XY network of seven spins with a mode that stretches three bonds

With Pauli matrices X, Y, Z, and no cut-off on the quanta, whose energy is the unit,
H = h + a†a + gV(a + a†), g = 0.2,
h = 0.5(X₁X₂ + Y₁Y₂ + X₁X₆ + Y₁Y₆ + X₂X₃ + Y₂Y₃ + X₂X₇ + Y₂Y₇ + X₃X₄ + Y₃Y₄ + X₄X₅ + Y₄Y₅ + X₅X₆ + Y₅Y₆ + X₆X₇ + Y₆Y₇),
V = X₁X₂ + Y₁Y₂ + X₄X₅ + Y₄Y₅ + X₆X₇ + Y₆Y₇.
Enclose the lowest energy E.

Bounds are rounded outwards (lower ones down, upper ones up). Gaps come from the printed numbers.

h has the lowest level −4.966. With |A|² = A†A, dropping |a + gV|² leaves h − 0.04V² ≥ −5.828, where
V² = 6 − 2(Z₁Z₂ + Z₄Z₅ + Z₆Z₇) + 2(X₁X₂X₄X₅ + X₁X₂Y₄Y₅ + Y₁Y₂X₄X₅ + Y₁Y₂Y₄Y₅ + X₁X₂X₆X₇ + X₁X₂Y₆Y₇ + Y₁Y₂X₆X₇ + Y₁Y₂Y₆Y₇ + X₄X₅X₆X₇ + X₄X₅Y₆Y₇ + Y₄Y₅X₆X₇ + Y₄Y₅Y₆Y₇).
The bound ignores the commutators
C = [h, V] = −i(X₁Z₂Y₃ − Y₁Z₂X₃ + Z₁X₂Y₆ − Z₁Y₂X₆ + X₁Z₂Y₇ − Y₁Z₂X₇ − X₁Z₆Y₇ + Y₁Z₆X₇ − X₂Y₆Z₇ + Y₂X₆Z₇ − X₃Z₄Y₅ + Y₃Z₄X₅ + X₄Z₅Y₆ − Y₄Z₅X₆ − X₅Z₆Y₇ + Y₅Z₆X₇),
D = [V, C] = −4(X₁X₆ + Y₁Y₆ + X₂X₇ + Y₂Y₇ + X₅X₆ + Y₅Y₆) − 2(X₂X₃ + Y₂Y₃ + X₃X₄ + Y₃Y₄) + 4(X₁Z₂X₆Z₇ + Y₁Z₂Y₆Z₇ + Z₁X₂Z₆X₇ + Z₁Y₂Z₆Y₇ + X₄Z₅Z₆X₇ + Y₄Z₅Z₆Y₇),
C†C = 16 − 2(Z₁Z₃ − X₁X₅ − Y₁Y₅ + Z₃Z₅ − X₃X₇ − Y₃Y₇ + Z₄Z₆ + Z₅Z₇) − 8(Z₁Z₇ + Z₂Z₆) + 2(X₁X₂X₃X₆ + X₁Y₂X₃Y₆ + Y₁X₂Y₃X₆ + Y₁Y₂Y₃Y₆ + X₁Z₂Z₄X₅ + Y₁Z₂Z₄Y₅ + Z₁X₂X₄Z₅ + Z₁Y₂Y₄Z₅ − X₁Z₂X₅Z₆ − Y₁Z₂Y₅Z₆ − Z₂X₃Z₆X₇ − Z₂Y₃Z₆Y₇ − X₂X₄Z₅Z₇ − Y₂Y₄Z₅Z₇ + X₂X₅X₆X₇ + X₂Y₅X₆Y₇ + Y₂X₅Y₆X₇ + Y₂Y₅Y₆Y₇ + X₃X₄X₅X₆ + X₃Y₄X₅Y₆ + Y₃X₄Y₅X₆ + Y₃Y₄Y₅Y₆ − X₃Z₄Z₆X₇ − Y₃Z₄Z₆Y₇ + X₄X₅X₆X₇ + X₄Y₅X₆Y₇ + Y₄X₅Y₆X₇ + Y₄Y₅Y₆Y₇) + 8(X₁X₂X₆X₇ + X₁Y₂Y₆X₇ + Y₁X₂X₆Y₇ + Y₁Y₂Y₆Y₇ + Z₁Z₂Z₆Z₇) + 2(X₁Z₂Y₃X₄Z₅Y₆ − X₁Z₂Y₃Y₄Z₅X₆ − Y₁Z₂X₃X₄Z₅Y₆ + Y₁Z₂X₃Y₄Z₅X₆ − Z₁X₂X₃Z₄Y₅Y₆ + Z₁X₂Y₃Z₄X₅Y₆ + Z₁Y₂X₃Z₄Y₅X₆ − Z₁Y₂Y₃Z₄X₅X₆ − X₁Z₂X₃Z₄Y₅Y₇ + X₁Z₂Y₃Z₄X₅Y₇ + Y₁Z₂X₃Z₄Y₅X₇ − Y₁Z₂Y₃Z₄X₅X₇ − X₁Z₂Y₃X₅Z₆Y₇ + X₁Z₂Y₃Y₅Z₆X₇ + Y₁Z₂X₃X₅Z₆Y₇ − Y₁Z₂X₃Y₅Z₆X₇ + X₁Z₂X₄Z₅Y₆Y₇ − X₁Z₂Y₄Z₅X₆Y₇ − Y₁Z₂X₄Z₅Y₆X₇ + Y₁Z₂Y₄Z₅X₆X₇ + X₁X₃Z₄Y₅Z₆Y₇ − X₁Y₃Z₄X₅Z₆Y₇ − Y₁X₃Z₄Y₅Z₆X₇ + Y₁Y₃Z₄X₅Z₆X₇ + X₂X₃Z₄Y₅Y₆Z₇ − X₂Y₃Z₄X₅Y₆Z₇ − Y₂X₃Z₄Y₅X₆Z₇ + Y₂Y₃Z₄X₅X₆Z₇).

Eigenstates have ⟨[H, Va]⟩ = ⟨(C − V)a − gV²⟩ = 0. Adding cg times this and its adjoint turns the square into |a + g(1 − c)V − gcC|², and leaves h − g²[(1 + c²)V² − c(1 − c)D + c²C†C]. Its lowest level, a lower bound on E for any c, is at least −5.803 at c = 0.03, −5.791 at 0.05, −5.772 at 0.1, −5.773 at 0.15 and −5.792 at 0.2 (near the best of eleven values tried, 70 ms in all). For c = 0.1 the operator is
h − 0.0404V² + 0.0036D − 0.0004C†C.

The adiabatic bound works with the coordinate q = (a + a†)/2 instead. The zero-point energy of an oscillator of frequency κ gives a†a ≥ (1 − κ²)q² − (1 − κ)/2, and what is left can be minimized at each q. The lowest level of h + 0.4qV is concave in q, so it lies above its chords, and its slope is at most 2.4 in size. At q = −1.4, −1.2, …, 1.4 it is at least −3.687, −3.655, −3.746, −3.919, −4.14, −4.392, −4.669, −4.966, −5.282, −5.615, −5.962, −6.323, −6.697, −7.083, −7.478. With κ = 0.25 the worst piece is −4.767 − 1.93q + 0.9375q² − 0.375, at q ≈ 1.029, so E ≥ −6.136. A finer and wider grid gives −6.135 at κ = 0.25, and a coherent state at q = 0.95 gives E ≤ −5.699.

Ritz gives −5.428 with 1 quantum, −5.616 with 2, −5.718 with 4 and −5.728570 with 8. From below, E ≥ x if every 128×128 pivot Fₙ = h + n − x − (n + 1)g²VFₙ₊₁⁻¹V is positive, where a completed square shows Fₙ ≥ n/2 for large n. With that and Ritz at 19 quanta, E is in [−5.7285821, −5.7285820] (0.3 s). Relative to the shift from h's level (≈ 0.763) the gaps are 13% (square), 5.7% (commutator) and 53% (adiabatic).

uncertified means | h | V² | D | C†C
lowest level at c = 0 | −4.86 | 24.20 | 23.31 | 42.80
at c = 0.1 | −4.84 | 24.56 | 22.62 | 43.04
Ritz state, with ⟨a†a⟩ ≈ 0.88 | −4.81 | 24.81 | 21.79 | 44.28

As g varies, with the lower bounds on the left:
g | square | commutator (c) | adiabatic (κ) | E | coherent state
0.05 | −5.014 | −5.009 (0.15) | −5.173 (0.8) | [−5.006, −5.005] | −5.003
0.1 | −5.162 | −5.144 (0.15) | −5.418 (0.6) | [−5.132, −5.131] | −5.121
0.15 | −5.425 | −5.388 (0.15) | −5.725 (0.4) | [−5.362, −5.361] | −5.341
0.2 | −5.828 | −5.772 (0.1) | −6.135 (0.25) | [−5.729, −5.728] | −5.699
0.3 | −7.180 | −7.102 (0.1) | −7.491 (0.1) | [−7.042, −7.041] | −7.012
0.4 | −9.383 | −9.317 (0.05) | −9.735 (0.05) | [−9.261, −9.260] | −9.245